Sharing the kinetic energy among the terms of the potential −4/√r + 0.25r² + r⁶ in four dimensions

In the continuum in four dimensions, H = −∇² + V(r) (ħ = 1, mass ½), with V(r) = −4/√r + 0.25r² + r⁶. Bound the lowest level E for ℓ = 0, ℓ = 2 and ℓ = 4 by splitting H into three one-term problems. Errors, in brackets, are relative to the kinetic energy.

Bounds are rounded outwards (lower ones down, upper ones up), and the scaled levels ε are rounded down. Errors come from the printed numbers.

Give each term a share x of T = −∇². The lowest level of a sum is at least the sum of the lowest levels, which by scaling are 4^(4/3) ε/x^(1/3) for −4/√r, 0.5√x ε for 0.25r² and x^(3/4) ε for r⁶. Each ε is the level for coefficients of unit size. It depends on λ, where the centrifugal term is (λ² − ¼)/r². For r², ε = 2 + 2λ. Validated node counts bound ε from below in the other cases. The best shares make ⟨T⟩ equal in the pieces' own ground states. Next, λ²/r² can have its own shares y, so that a piece's kinetic part is proportional to x(−d²/dr² − 1/(4r²)) + yλ²/r², and its own λ is λ√(y/x). The best y make the pieces agree on ⟨1/r²⟩ too. Moments are uncertified, as is a piece's slack, which is its energy in the true state minus its lowest level. Errors are measured from the middle of the true level's interval.

For ℓ = 0, λ = 1, and the true level has 1.9812 < E < 1.9813, ⟨T⟩ ≈ 5.13 and ⟨1/r²⟩ ≈ 2.43. With ε = −0.34284, 4 and 6.29849, equal shares give −3.140 + 1.155 + 2.763, or E ≥ 0.77 (24%), and ⟨T⟩ ≈ 3.14, 1.73 and 6.22. Shares 0.231, 0.0383 and 0.7307 give −3.548 + 0.391 + 4.978, or E ≥ 1.82 (3.1%), with ⟨T⟩ ≈ 5.12, 5.11 and 5.11, and ⟨1/r²⟩ ≈ 3.15, 2.55 and 2.24. With both kinds of share:
term | x | y | own λ | ε | level | ⟨1/r²⟩ | share of slack
−4/√r | 0.11 | 0.35 | 1.7838 | −0.263588 | −3.4931 | 2.47 | 80%
0.25r² | 0.035 | 0.0411 | 1.0836 | 4.16728 | 0.3898 | 2.47 | 5%
r⁶ | 0.855 | 0.6089 | 0.84390 | 5.6634 | 5.0356 | 2.47 | 15%
This sums to E ≥ 1.932 (0.96%), so y removes 69% of the error. The radial function exp(−½(r/b)²) has ⟨H⟩ ≈ 2/b² − 3.67625/√b + 0.5b² + 24b⁶. At b = 0.616 that is 5.271 − 4.684 + 0.190 + 1.311, so E ≤ 2.09 (2.1%). The radial function exp(−½(r/b)^2.4) has ⟨H⟩ ≈ 2.75087/b² − 3.92407/√b + 0.368138b² + 8.22607b⁶. At b = 0.732 that is 5.1339 − 4.5865 + 0.1973 + 1.2655, so E ≤ 2.011 (0.58%).

For ℓ = 2, λ = 3, and the true level has 12.53817 < E < 12.53818, ⟨T⟩ ≈ 12.4 and ⟨1/r²⟩ ≈ 0.965. With ε = −0.200595, 8 and 16.0508, equal shares give −1.84 + 2.31 + 7.04, or E ≥ 7.5 (41%), and ⟨T⟩ ≈ 1.84, 3.46 and 15.8. Shares 0.0797, 0.0261 and 0.8942 give −2.9597 + 0.6462 + 14.7595, or E ≥ 12.446 (0.74%), with ⟨T⟩ ≈ 12.4, 12.4 and 12.4, and ⟨1/r²⟩ ≈ 1.14, 1.03 and 0.951. With both kinds of share:
term | x | y | own λ | ε | level | ⟨1/r²⟩
−4/√r | 0.024 | 0.101 | 6.1543 | −0.13205 | −2.90680 | 0.969
0.25r² | 0.018 | 0.0298 | 3.8601 | 9.7201 | 0.65204 | 0.965
r⁶ | 0.958 | 0.8692 | 2.8576 | 15.2665 | 14.78304 | 0.966
This sums to E ≥ 12.5282 (0.080%), so y removes 89% of the error. The radial function r² exp(−½(r/b)^2.6) has ⟨H⟩ ≈ 7.03404/b² − 3.35465/√b + 0.577144b² + 20.2462b⁶. At b = 0.753 that is 12.4055 − 3.8659 + 0.3272 + 3.6907, so E ≤ 12.558 (0.16%).

For ℓ = 4, λ = 5, and the true level has 25.16890 < E < 25.16891, ⟨T⟩ ≈ 21.6 and ⟨1/r²⟩ ≈ 0.682. With ε = −0.149577, 12 and 28.3157, equal shares give −1.37 + 3.46 + 12.42, or E ≥ 14.5 (49%), and ⟨T⟩ ≈ 1.37, 5.20 and 27.9. Shares 0.0422, 0.0193 and 0.9385 give −2.7280 + 0.8335 + 26.9993, or E ≥ 25.104 (0.30%), with ⟨T⟩ ≈ 21.5, 21.6 and 21.6, and ⟨1/r²⟩ ≈ 0.767, 0.720 and 0.679. With both kinds of share:
term | x | y | own λ | ε | level | ⟨1/r²⟩
−4/√r | 0.011 | 0.0497 | 10.628 | −0.094153 | −2.68813 | 0.682
0.25r² | 0.012 | 0.0215 | 6.6927 | 15.3853 | 0.84269 | 0.682
r⁶ | 0.977 | 0.9288 | 4.8751 | 27.4856 | 27.01010 | 0.682
This sums to E ≥ 25.1646 (0.020%), so y removes 93% of the error. The radial function r⁴ exp(−½(r/b)^2.7) has ⟨H⟩ ≈ 12.34594/b² − 3.11449/√b + 0.738933b² + 36.11493b⁶. At b = 0.756 that is 21.60133 − 3.58200 + 0.42233 + 6.74245, so E ≤ 25.185 (0.075%).